Testing a local energy with a kink for a quadratic-plus-quartic potential on the line

(a) A particle on the line has H = −d²/dx² + V with V = 2x⁴ + x²/2 (ħ²/2m = 1). E₀ is its lowest energy. It is claimed that ξ = exp(|x|/2 − 21x²/20) has Hξ/ξ ≥ C = 2599/1440 for x ≠ 0, and hence that E₀ ≥ C. Check the argument and its conclusion.
(b) As in (a), with V = 2x⁴ + 4x², ξ = exp(|x|/2 − 3x²/2) and C = 27/10.
(c) As in (a), with V = 2x⁴ + 9x², ξ = exp(|x|/2 − 15x²/8) and C = 7/2.

Bounds are rounded outwards (lower ones down, upper ones up). Gaps and percentages come from the rounded numbers as printed.

(a) The ground state has no node, so work among even states. By symmetry all formulas are written for x > 0.

With W = −ξ′/ξ = 21x/10 − 1/2 and U = V + W′ − W²,
  W′ = 21/10 and W² = 441x²/100 − 21x/10 + 1/4
  U = 2x⁴ − 391x²/100 + 21x/10 + 37/20
  U − 2599/1440 = 2x⁴ − 391x²/100 + 21x/10 + 13/288 = (x − 5/6)²(2x² + 10x/3 + 1/900) + (23/90)(x − 5/12)² ≥ 0
so the premise is right. But W jumps from 1/2 to −1/2 at the origin, which adds −δ(x) to U. The argument proves only H + δ(x) ≥ 2599/1440.

The state ψ = e^(−ax²/2) has ⟨xⁿ⁺²⟩/⟨xⁿ⟩ = (n + 1)/(2a), and kinetic energy a/2. So ⟨H⟩ = a/2 + 3/(2a²) + 1/(4a), which has a minimum near a = 1.91, and a = 2 gives E₀ ≤ 1 + 3/8 + 1/8 = 3/2 = 1.5. That is less than C, so the conclusion is false.

A valid lower bound. For real W(x), integrating ‖ψ′ + Wψ‖² by parts gives H = A†A + U, with A = d/dx + W and U = V + W′ − W² (W(0) = 0 leaves no boundary term). As A†A ≥ 0, E₀ ≥ inf U, and a number lies under U if the difference can be written with no negative term. With W = bx² + ax, U = (2 − b²)x⁴ − 2abx³ + (1/2 − a²)x² + 2bx + a, and inf U is largest near a = 1.34 and b = 0.454. For W = x²/3 + 4x/3,
  W′ = 2x/3 + 4/3 and W² = x⁴/9 + 8x³/9 + 16x²/9
  U = 17x⁴/9 − 8x³/9 − 23x²/18 + 2x/3 + 4/3
  U − 106/81 = 17x⁴/9 − 8x³/9 − 23x²/18 + 2x/3 + 2/81 = (x − 2/3)²(17x²/9 + 44x/27 + 1/18) + 4x/243 ≥ 0
so E₀ ≥ 106/81 > 1.308.

So 1.308 ≤ E₀ ≤ 1.500, a gap of 13% of the zero-point energy. Numerically (uncertified) E₀ ≈ 1.4755. On the same scale the lower bound misses it by 11%, and the upper by 1.7%. C ≈ 1.8049 lies above the numerical E₀ by 22% of that scale.

(b) With W = −ξ′/ξ = 3x − 1/2 and U = V + W′ − W²,
  W′ = 3 and W² = 9x² − 3x + 1/4
  U = 2x⁴ − 5x² + 3x + 11/4
  U − 27/10 = 2x⁴ − 5x² + 3x + 1/20 = x(x − 11/12)²(2x + 11/3) + (1/24)(x − 1)² + x/432 + 1/120 ≥ 0
so the premise is right. But W jumps from 1/2 to −1/2 at the origin, which adds −δ(x) to U. The argument proves only H + δ(x) ≥ 27/10.

The state ψ = e^(−ax²/2) has ⟨xⁿ⁺²⟩/⟨xⁿ⟩ = (n + 1)/(2a), and kinetic energy a/2. So ⟨H⟩ = a/2 + 3/(2a²) + 2/a, which has a minimum near a = 2.53, and a = 5/2 gives E₀ ≤ 5/4 + 6/25 + 4/5 = 229/100 = 2.29. That is less than C, so the conclusion is false.

A valid lower bound. With W = bx² + ax, U = (2 − b²)x⁴ − 2abx³ + (4 − a²)x² + 2bx + a, and inf U is largest near a = 2.21 and b = 0.272. For W = 3x²/10 + 11x/5,
  W′ = 3x/5 + 11/5 and W² = 9x⁴/100 + 33x³/25 + 121x²/25
  U = 191x⁴/100 − 33x³/25 − 21x²/25 + 3x/5 + 11/5
  U − 11/5 = 191x⁴/100 − 33x³/25 − 21x²/25 + 3x/5 = x(x − 2/3)²(191x/100 + 232/195) + (12/325)x(x − 25/18)² ≥ 0
so E₀ ≥ 11/5 = 2.2.

So 2.200 ≤ E₀ ≤ 2.290, a gap of 3.9% of the zero-point energy. Numerically (uncertified) E₀ ≈ 2.2838. On the same scale the lower bound misses it by 3.7%, and the upper by 0.27%. C = 2.7 lies above the numerical E₀ by 18% of that scale.

(c) With W = −ξ′/ξ = 15x/4 − 1/2 and U = V + W′ − W²,
  W′ = 15/4 and W² = 225x²/16 − 15x/4 + 1/4
  U = 2x⁴ − 81x²/16 + 15x/4 + 7/2
  U − 7/2 = 2x⁴ − 81x²/16 + 15x/4 = x(x − 1)²(2x + 15/4) + x³/4 + 7x²/16 ≥ 0
so the premise is right. But W jumps from 1/2 to −1/2 at the origin, which adds −δ(x) to U. The argument proves only H + δ(x) ≥ 7/2.

The state ψ = e^(−ax²/2) has ⟨xⁿ⁺²⟩/⟨xⁿ⟩ = (n + 1)/(2a), and kinetic energy a/2. So ⟨H⟩ = a/2 + 3/(2a²) + 9/(2a), which has a minimum near a = 3.29, and a = 3 gives E₀ ≤ 3/2 + 1/6 + 3/2 = 19/6 < 3.167. That is less than C, so the conclusion is false.

A valid lower bound. With W = bx² + ax, U = (2 − b²)x⁴ − 2abx³ + (9 − a²)x² + 2bx + a, and inf U is largest near a = 3.10 and b = 0.175. For W = x²/5 + 31x/10,
  W′ = 2x/5 + 31/10 and W² = x⁴/25 + 31x³/25 + 961x²/100
  U = 49x⁴/25 − 31x³/25 − 61x²/100 + 2x/5 + 31/10
  U − 31/10 = 49x⁴/25 − 31x³/25 − 61x²/100 + 2x/5 = x(x − 3/5)²(49x/25 + 10/9) + x³/1125 + 133x²/7500 ≥ 0
so E₀ ≥ 31/10 = 3.1.

So 3.100 ≤ E₀ ≤ 3.167, a gap of 2.1% of the zero-point energy. Numerically (uncertified) E₀ ≈ 3.1496. On the same scale the lower bound misses it by 1.6%, and the upper by 0.55%. C = 3.5 lies above the numerical E₀ by 11% of that scale.